Moment hierarchy for the spin-1/2 Heisenberg model on the diamond-decorated triangular lattice, J = (1, 1)

Spins 1/2 sit on the infinite triangular lattice with every bond replaced by a bonded pair of sites, each joined to both its ends. Its 2D cell has seven sites (A, B1 to B6), and B1(1,−1) is B1 shifted by (1,−1) cells. Each cell's 15 bonds form two symmetry classes:
class 1, J₁ = 1: A–B1, A–B1(1,−1), A–B2, A–B2(1,−1), A–B3, A–B3(−1,0), A–B4, A–B4(−1,0), A–B5, A–B5(0,1), A–B6, A–B6(0,1) (making a connected net)
class 2, J₂ = 1: B1–B2, B3–B4, B5–B6 (making dimers)
H = Σ J Sᵢ·Sⱼ counts each bond once, with ħ = 1. Bound the ground-state energy per site, e.

Bounds and proved ranges are rounded outwards (lower ends down, upper ends up). Gaps and percentages come from the printed numbers.

Let c₁, c₂ be the means of ⟨S·S⟩ over each class. Then e = (12/7)c₁ + (3/7)c₂. Adding angular momenta shows 12c₁ ≥ −7/2 on a twelve-arm star and 2c₁ + c₂ ≥ −3/4 on a triangle (A, B1, B2). Multiplying by 1/14 and 3/7 and summing gives e ≥ −0.5715.

Any state bounds e from above. These repeat a unit along the given cell vectors, perhaps with commuting or disjoint gates on top, so that interval arithmetic can evaluate them on the infinite lattice.
optimized unit | repeated by | e ≤
seven unentangled spins | (1,0) (0,1) | −0.3214
seven spins with 15 commuting gates exp(−iθSᶻSᶻ), one a bond, in local axes | (1,0) (0,1) | −0.3870
one 15-site, one 11-site and one 2-site cluster | (2,−2) (1,1) | −0.3770
one 15-site, one 11-site and one 2-site cluster joined by four 4-site gates | (2,−2) (1,1) | −0.3855

The matrix ⟨P†Q⟩ over any list of operators is positive semidefinite in every state. A ground state averaged over symmetries keeps its energy, so entries can be equated under translations and 24 point operations, and many vanish or coincide by spin symmetries and time reversal. Optimizing over the remaining entries, or moments, is a semidefinite program, whose dual certificate is verified in interval arithmetic. Lists are centred on A and B1, with 1 included, and reach is the sum of an operator's sites' distances from the centre, in bonds. For example, with A, B1, B2 as sites 0 to 2, the matrix's real part, summed over components, includes
P \ Q | S₀ | S₁ | S₂ | iS₀×S₁ | iS₀×S₂
S₀ | 3/4 | c₁ | c₁ | −c₁ | −c₁
S₁ | c₁ | 3/4 | c₂ | c₁ | 0
S₂ | c₁ | c₂ | 3/4 | 0 | c₁
iS₀×S₁ | −c₁ | c₁ | 0 | 3/8 − (1/2)c₁ | (1/2)c₂
iS₀×S₂ | −c₁ | 0 | c₁ | (1/2)c₂ | 3/8 − (1/2)c₁

rung | operators added (how many at each centre) | moments | e ≥ | relative gap to −0.3870 | uncertified c₁, c₂ | seconds
1 | Sᵢ to reach 1 (13+4) | 9 | −0.9643 | 149% | −0.75, 0.75 | <0.1
2 | Sᵢ to reach 4 (79+92) | 85 | −0.9643 | 149% | −0.75, 0.75 | 0.1
3 | Sᵢ·Sⱼ on bonds to reach 4 (30+35) | 139 | −0.5715 | 48% | −0.29, −0.17 | 0.1
4 | Sᵢ×Sⱼ on bonds to reach 6 (114+55) | 414 | −0.4819 | 25% | −0.22, −0.25 | 0.6
5 | rank-2 SᵢSⱼ on bonds to reach 4 (30+35) | 414 | −0.4800 | 24% | −0.24, −0.16 | 0.7
6 | products of spins two steps apart to reach 3 (198+123) | 1274 | −0.4418 | 14% | −0.20, −0.25 | 2
7 | Sᵢ·Sⱼ on bonds to reach 10 (300+205); rank-2 SᵢSⱼ on bonds to reach 8 (150+161); three-spin products to reach 4 (336+176) | 4306 | −0.4069 | 5.1% | −0.17, −0.27 | 32
Rank 2 is the symmetric traceless part of the tensor product, and pairs two steps apart get all three products. Three-spin products live on connected triples, as Sᵢ(Sⱼ·Sₖ) and Sᵢ·(Sⱼ×Sₖ). The levels of a bond require −c₂ ≥ −0.25, but rungs 1 and 2 have −0.75 and −0.75. Rung 3 has 0.17.

Starting from rung 6's −0.4418, each group of operators is either dropped or extended by one shell, and the extensions' gains were used to choose rung 7:
operators | e ≥ if dropped | next reach (how many) | moments | e ≥ if extended
Sᵢ | −0.4532 | 5 (163+106) | 1316 | −0.4418
Sᵢ·Sⱼ on bonds | −0.4586 | 5 (90+55) | 1476 | −0.4418
Sᵢ×Sⱼ on bonds | −0.4500 | 7 (150+131) | 1816 | −0.4418
rank-2 SᵢSⱼ on bonds | −0.4418 | 5 (90+55) | 1476 | −0.4418
products of spins two steps apart | −0.4800 | not run | – | –
three-spin products | absent | 2 (264+12) | 1702 | −0.4088
Dropping products of spins two steps apart costs most, 0.0382 or 70% of that rung's gap. Of the extensions that were run, that of three-spin products gains most, 0.033 or 60% of that rung's gap. Adding Sᵢ·Sⱼ on bonds gained 0.3928 at first, but only 0.0168 of that is lost by dropping them now.

Rung 7 raises the −0.5715 worked out above to −0.4069, with a separate certificate that isn't printed. So −0.4069 ≤ e ≤ −0.3870, which is 0.0656 to 0.0855 below the unentangled state's −0.3214. Minimizing and maximizing a mean under rung 6 and e ≤ −0.3870 bounds it too.
symmetry-averaged mean | rung 7, uncertified | best trial state | proved range
c₁ | −0.170 | −0.288 | −0.290 to −0.076
c₂ | −0.271 | 0.250 | ≥ −0.598
S·S on A–A(1,0) (2 steps) | 0.103 | not run | ≥ −0.135
S·S on A–B1(1,0) (3 steps) | −0.069 | not run | −0.265 to 0.130
S·S on A–B1(−1,0) (3 steps) | −0.062 | not run | −0.255 to 0.113
S·S on A–A(1,1) (4 steps) | 0.106 | not run | ≥ −0.269
S·S on A–A(2,0) (4 steps) | 0.029 | not run | not run

At other values of the spin S, rung 6 and a state with commuting gates, its repeating unit and angles chosen afresh for each row, give these bounds, beside the rung's uncertified means, all divided by S²:
S | e/S² ≥ | e/S² ≤ | relative gap | c₁ | c₂ | S·S on A–A(1,0)
1 | −1.5205 | −1.4125 | 7.6% | −0.80 | −0.35 | 0.86
3/2 | −1.4215 | −1.3692 | 3.8% | −0.85 | 0.10 | 0.91
2 | −1.3791 | −1.3480 | 2.3% | −0.89 | 0.33 | 0.93
5/2 | −1.3562 | −1.3353 | 1.6% | −0.91 | 0.46 | 0.95
3 | −1.3421 | −1.3270 | 1.1% | −0.92 | 0.56 | 0.96